Josephson-coupled rotors on an open chain of seven sites

Each site has an angle θᵢ of period 2π, with Lᵢ = −i∂/∂θᵢ and θᵢⱼ = θᵢ − θⱼ. Enclose the lowest eigenvalue E₀ of
  (a) H = L₁² + 3L₂² + 3L₃² + L₄² + 3L₅² + 3L₆² + L₇² − 60 cos θ₁₂ − 12 cos θ₂₃ − 16 cos θ₃₄ − 16 cos θ₄₅ − 12 cos θ₅₆ − 60 cos θ₆₇
  (b) H = L₁² + 3L₂² + L₃² + L₄² + L₅² + 3L₆² + L₇² − 20 cos θ₁₂ − 8 cos θ₂₃ − 20 cos θ₃₄ − 20 cos θ₄₅ − 8 cos θ₅₆ − 20 cos θ₆₇
  (c) H = L₁² + L₂² + 2L₃² + L₄² + 2L₅² + L₆² + L₇² − 16 cos θ₁₂ − 16 cos θ₂₃ − 40 cos θ₃₄ − 40 cos θ₄₅ − 16 cos θ₅₆ − 16 cos θ₆₇
  (d) H = 3L₁² + 3L₂² + 2L₃² + L₄² + 2L₅² + 2L₆² + 3L₇² − 30 cos θ₁₂ − 16 cos θ₂₃ − 16 cos θ₃₄ − 16 cos θ₄₅ − 16 cos θ₅₆ − 16 cos θ₆₇

Bounds are rounded outwards (lower ones down, upper ones up). Percentages come from the rounded numbers as printed.

(a) For positive ψ, the least value of Hψ/ψ is a lower bound (Barta). Take ln ψ = (5/2) cos θ₁₂ + (1/2) cos θ₂₃ + cos θ₃₄ + cos θ₄₅ + (1/2) cos θ₅₆ + (5/2) cos θ₆₇. With aᵢⱼ for its coefficients and sᵢ = Σⱼ aᵢⱼ, Lᵢ²ψ/ψ = Σⱼ aᵢⱼ cos θᵢⱼ − (Σⱼ aᵢⱼ sin θᵢⱼ)², and by Cauchy–Schwarz the square is at most sᵢΣⱼ aᵢⱼ sin²θᵢⱼ. The sites have s = 5/2, 3, 3/2, 2, 3/2, 3, 5/2. For H = Σ CᵢLᵢ² − Σ Jᵢⱼ cos θᵢⱼ, a bond with cosine c then contributes at least −aᵢⱼ(Cᵢsᵢ + Cⱼsⱼ)(1 − c²) − [Jᵢⱼ − aᵢⱼ(Cᵢ + Cⱼ)]c:
  1–2, 6–7: −(115/4)(1 − c²) − 50c ≥ −4645/92, at c = 20/23
  2–3, 5–6: −(27/4)(1 − c²) − 9c ≥ −39/4, at c = 2/3
  3–4, 4–5: −(13/2)(1 − c²) − 12c ≥ −313/26, at c = 12/13
Adding the minima, E₀ ≥ −144.5552.

For an upper bound, take cos¹⁰(θ₁₂/2) cos⁴(θ₂₃/2) cos⁴(θ₃₄/2) cos⁴(θ₄₅/2) cos⁴(θ₅₆/2) cos¹⁰(θ₆₇/2). These bonds form a tree, so their angles are independent. A power n has ⟨cos θ⟩ = n/(n + 1), and adds n²/(8n − 4) to ⟨L²⟩ at each end. So ⟨H⟩ = 4·(25/19) + 6·(4/7) + 4·(4/7) + 4·(4/7) + 6·(4/7) + 4·(25/19) − 60·(10/11) − 12·(4/5) − 16·(4/5) − 16·(4/5) − 12·(4/5) − 60·(10/11) ≤ −131.9360.

Hence −144.5552 ≤ E₀ ≤ −131.9360, a gap of 29% of the trial energy's height above the classical minimum (176 − 131.936 = 44.064).

(b) Take ln ψ = (3/2) cos θ₁₂ + (1/2) cos θ₂₃ + (3/2) cos θ₃₄ + (3/2) cos θ₄₅ + (1/2) cos θ₅₆ + (3/2) cos θ₆₇. The sites have s = 3/2, 2, 2, 3, 2, 2, 3/2. The bonds give
  1–2, 6–7: −(45/4)(1 − c²) − 14c ≥ −2809/180, at c = 28/45
  2–3, 5–6: −4(1 − c²) − 6c ≥ −25/4, at c = 3/4
  3–4, 4–5: −(15/2)(1 − c²) − 17c ≥ −17, at c = 1
Adding the minima, E₀ ≥ −3497/45 ≥ −77.7112.

For an upper bound, take cos⁶(θ₁₂/2) cos⁴(θ₂₃/2) cos⁸(θ₃₄/2) cos⁸(θ₄₅/2) cos⁴(θ₅₆/2) cos⁶(θ₆₇/2). So ⟨H⟩ = 4·(9/11) + 4·(4/7) + 2·(16/15) + 2·(16/15) + 4·(4/7) + 4·(9/11) − 20·(6/7) − 8·(4/5) − 20·(8/9) − 20·(8/9) − 8·(4/5) − 20·(6/7) ≤ −67.2577.

Hence −77.7112 ≤ E₀ ≤ −67.2577, a gap of 36% of the trial energy's height above the classical minimum (96 − 67.2577 = 28.7423).

(c) Take ln ψ = (3/2) cos θ₁₂ + cos θ₂₃ + 2 cos θ₃₄ + 2 cos θ₄₅ + cos θ₅₆ + (3/2) cos θ₆₇. The sites have s = 3/2, 5/2, 3, 4, 3, 5/2, 3/2. The bonds give
  1–2, 6–7: −6(1 − c²) − 13c ≥ −13, at c = 1
  2–3, 5–6: −(17/2)(1 − c²) − 13c ≥ −229/17, at c = 13/17
  3–4, 4–5: −20(1 − c²) − 34c ≥ −689/20, at c = 17/20
Adding the minima, E₀ ≥ −121.8412.

For an upper bound, take cos⁸(θ₁₂/2) cos⁶(θ₂₃/2) cos¹⁰(θ₃₄/2) cos¹⁰(θ₄₅/2) cos⁶(θ₅₆/2) cos⁸(θ₆₇/2). So ⟨H⟩ = 2·(16/15) + 3·(9/11) + 3·(25/19) + 3·(25/19) + 3·(9/11) + 2·(16/15) − 16·(8/9) − 16·(6/7) − 40·(10/11) − 40·(10/11) − 16·(6/7) − 16·(8/9) ≤ −111.5297.

Hence −121.8412 ≤ E₀ ≤ −111.5297, a gap of 32% of the trial energy's height above the classical minimum (144 − 111.5297 = 32.4703).

(d) Take ln ψ = (3/2) cos θ₁₂ + (1/2) cos θ₂₃ + cos θ₃₄ + cos θ₄₅ + cos θ₅₆ + cos θ₆₇. The sites have s = 3/2, 2, 3/2, 2, 2, 2, 1. The bonds give
  1–2: −(63/4)(1 − c²) − 21c ≥ −91/4, at c = 2/3
  2–3: −(9/2)(1 − c²) − (27/2)c ≥ −27/2, at c = 1
  3–4: −5(1 − c²) − 13c ≥ −13, at c = 1
  4–5: −6(1 − c²) − 13c ≥ −13, at c = 1
  5–6: −8(1 − c²) − 12c ≥ −25/2, at c = 3/4
  6–7: −7(1 − c²) − 11c ≥ −317/28, at c = 11/14
Adding the minima, E₀ ≥ −1205/14 ≥ −86.0715.

For an upper bound, take cos⁶(θ₁₂/2) cos⁴(θ₂₃/2) cos⁶(θ₃₄/2) cos⁶(θ₄₅/2) cos⁴(θ₅₆/2) cos⁴(θ₆₇/2). So ⟨H⟩ = 6·(9/11) + 5·(4/7) + 3·(9/11) + 3·(9/11) + 4·(4/7) + 5·(4/7) − 30·(6/7) − 16·(4/5) − 16·(6/7) − 16·(6/7) − 16·(4/5) − 16·(4/5) ≤ −73.7246.

Hence −86.0715 ≤ E₀ ≤ −73.7246, a gap of 34% of the trial energy's height above the classical minimum (110 − 73.7246 = 36.2754).